Where are the electrons of Pa²⁺?

The protactinium ion Pa²⁺ has 89 electrons and a fixed nucleus, with H = Σᵢ(−½∇ᵢ² − 91/rᵢ) + W (continuum, nonrelativistic, atomic units), where W sums 1/rᵢⱼ over 3916 pairs. Let n count the electrons within R of the nucleus. Bound ⟨n⟩ in an exact ground state, of energy E, for R = 0.022, 0.075, 0.2, 0.57 and 2.7 bohr.

Bounds are rounded outwards (lower ones down, upper ones up). The gap and percentages come from the printed numbers.

The Hartree–Fock determinant [Rn] 5f³ ⁴I° gives E ≤ −25006. So for any number t, a lower bound L on H + tn gives, in the ground state, t⟨n⟩ ≥ L − E ≥ L + 25006. Smearing the 89 electrons to Gaussians of width s lowers their repulsion, and their difference from a screening charge (charges q shaped like exp(−r²/a²)) has a positive Coulomb energy. Dropping that square gives Onsager's inequality W ≥ Σᵢu(rᵢ) − D, with u(r) = maxₛ[Σq erf(r/√(a² + s²))/r − 1/(√(2π)s)] and D = ΣΣqq′/√(π(a² + a′²)). That leaves independent electrons, whose lowest levels we add up. At t = 0, (q, a) = (3.9, 0.024), (15.8, 0.088), (38.4, 0.28), (29.2, 0.9) gives D ≤ 9620.36 (the unrounded sum of self-energies near 253, 1132, 2101, 378 and cross terms near 762, 601, 143, 2333, 576, 1342). At a few radii, with one term for each Gaussian and the smeared electron's self-energy last, adding the terms as rounded:

r | best s | u(r) | screened charge 91 − ru
0.01 | 0.012 | 157 + 200 + 155 + 37 − 33 = 516 | 85.8
0.03 | 0.017 | 111 + 192 + 154 + 37 − 23 = 471 | 76.9
0.1 | 0.036 | 39.0 + 136.4 + 147.3 + 36.4 − 11.1 = 348.0 | 56.2
0.3 | 0.084 | 13.0 + 52.6 + 109.2 + 35.2 − 4.7 = 205.3 | 29.4
1 | 0.30 | 3.90 + 15.80 + 38.38 + 25.23 − 1.33 = 81.98 | 9.0
3 | 1.2 | 1.30 + 5.26 + 12.79 + 9.69 − 0.33 = 28.71 | 4.9

Lower bounds on the filled levels of −½∇² − 91/r + u are 1s² −3640.72, 2s² −635.69, 2p⁶ −616.61, 3s² −162.15, 3p⁶ −152.44, 3d¹⁰ −133.81, 4s² −41.84, 4p⁶ −37.29, 4d¹⁰ −28.70, 4f¹⁴ −16.82, 5s² −10.00, 5p⁶ −8.20, 5d¹⁰ −5.03, 6s² −2.39, 6p⁶ −1.91, 5f³ −1.47, so E ≥ −15799.57 − 9620.36 ≥ −25420. That gap, 414 or 1.7% of the upper bound's size, gets divided by t, so t can't be small, while a large t distorts the atom.

The term tn is a barrier of radius R for t > 0, which bounds the count from below, and a well for t < 0, which bounds it from above. The screening is refitted each time. The table has the best t tried from a round series, and, if that gives information, a smaller and a larger one.

R | t | L | count
0.022 | 1000 | −23532 | ≥ 1.4
0.022 | 2000 | −21878 | ≥ 1.5
0.022 | 5000 | −18758 | ≥ 1.2
0.022 | −700 | −26888 | ≤ 2.7
0.022 | −1500 | −28737 | ≤ 2.5
0.022 | −3000 | −32882 | ≤ 2.7
0.075 | 150 | −23976 | ≥ 6.8
0.075 | 300 | −22656 | ≥ 7.8
0.075 | 700 | −19896 | ≥ 7.3
0.075 | −150 | −27001 | ≤ 13.3
0.075 | −300 | −28742 | ≤ 12.5
0.075 | −700 | −34305 | ≤ 13.3
0.2 | 70 | −23527 | ≥ 21.1
0.2 | 150 | −21634 | ≥ 22.4
0.2 | 300 | −19236 | ≥ 19.2
0.2 | −50 | −26909 | ≤ 38.1
0.2 | −100 | −28556 | ≤ 35.5
0.2 | −200 | −32355 | ≤ 36.8
0.57 | 20 | −24244 | ≥ 38.1
0.57 | 50 | −22737 | ≥ 45.3
0.57 | 100 | −20945 | ≥ 40.6
0.57 | −20 | −26675 | ≤ 83.5
0.57 | −50 | −28817 | ≤ 76.3
0.57 | −100 | −33001 | ≤ 80.0
2.7 | 20 | −23917 | ≥ 54.4
2.7 | 50 | −22117 | ≥ 57.7
2.7 | 100 | −19801 | ≥ 52.0
2.7 | −700 | −87718 | ≤ 89.6 (no information)

For the barrier of height 2000 and radius 0.022, (q, a) = (3.6, 0.028), (16, 0.092), (38.2, 0.28), (29.5, 0.91) gives D ≤ 9372.17 and, per electron, the lower bounds 1s² −2314.79, 2p⁶ −563.86, 2s² −522.76, 3p⁶ −139.70, 3s² −138.16, 3d¹⁰ −137.00, 4s² −35.93, 4p⁶ −34.30, 4d¹⁰ −29.83, 4f¹⁴ −17.81, 5s² −8.59, 5p⁶ −7.59, 5d¹⁰ −5.40, 6s² −2.15, 6p⁶ −1.82, 5f³ −1.66, so H + tn ≥ −12505.00 − 9372.17 ≥ −21878. Hence ⟨n⟩ ≥ (−21878 + 25006)/2000 ≥ 1.5.

For the well of depth 1500 and radius 0.022, (q, a) = (4.5, 0.022), (15.8, 0.088), (38, 0.28), (29.2, 0.9) gives D ≤ 9882.75 and, per electron, the lower bounds 1s² −4807.02, 2p⁶ −700.63, 2s² −689.16, 3s² −172.51, 3p⁶ −171.01, 3d¹⁰ −130.57, 4s² −44.27, 4p⁶ −41.86, 4d¹⁰ −27.66, 4f¹⁴ −15.84, 5s² −10.47, 5p⁶ −9.17, 5d¹⁰ −4.67, 6s² −2.39, 6p⁶ −1.97, 5f³ −1.24, so H + tn ≥ −18853.96 − 9882.75 ≥ −28737. Hence ⟨n⟩ ≤ (−28737 + 25006)/(−1500) ≤ 2.5.

Taking the best rows, and that the count lies between 0 and 89:

R | subshells with ⟨r⟩ < R | determinant's count | certified count | enclosed charge 91 − ⟨n⟩
0.022 | 1s | 2.0 | 1.5 to 2.5 | 88.5 to 89.5
0.075 | 1s 2s 2p | 10.0 | 7.8 to 12.5 | 78.5 to 83.2
0.2 | 1s 2s 2p 3s 3p 3d | 28.1 | 22.4 to 35.5 | 55.5 to 68.6
0.57 | 1s 2s 2p 3s 3p 3d 4s 4p 4d 4f | 60.1 | 45.3 to 76.3 | 14.7 to 45.7
2.7 | 1s 2s 2p 3s 3p 3d 4s 4p 4d 4f 5s 5p 5d 5f 6s 6p | 87.9 | 57.7 to 89.0 | 2.0 to 33.3

The intervals span 50%, 47%, 47%, 52% and 36% of the determinant's counts. On average at most 31.3 electrons lie beyond 2.7 bohr.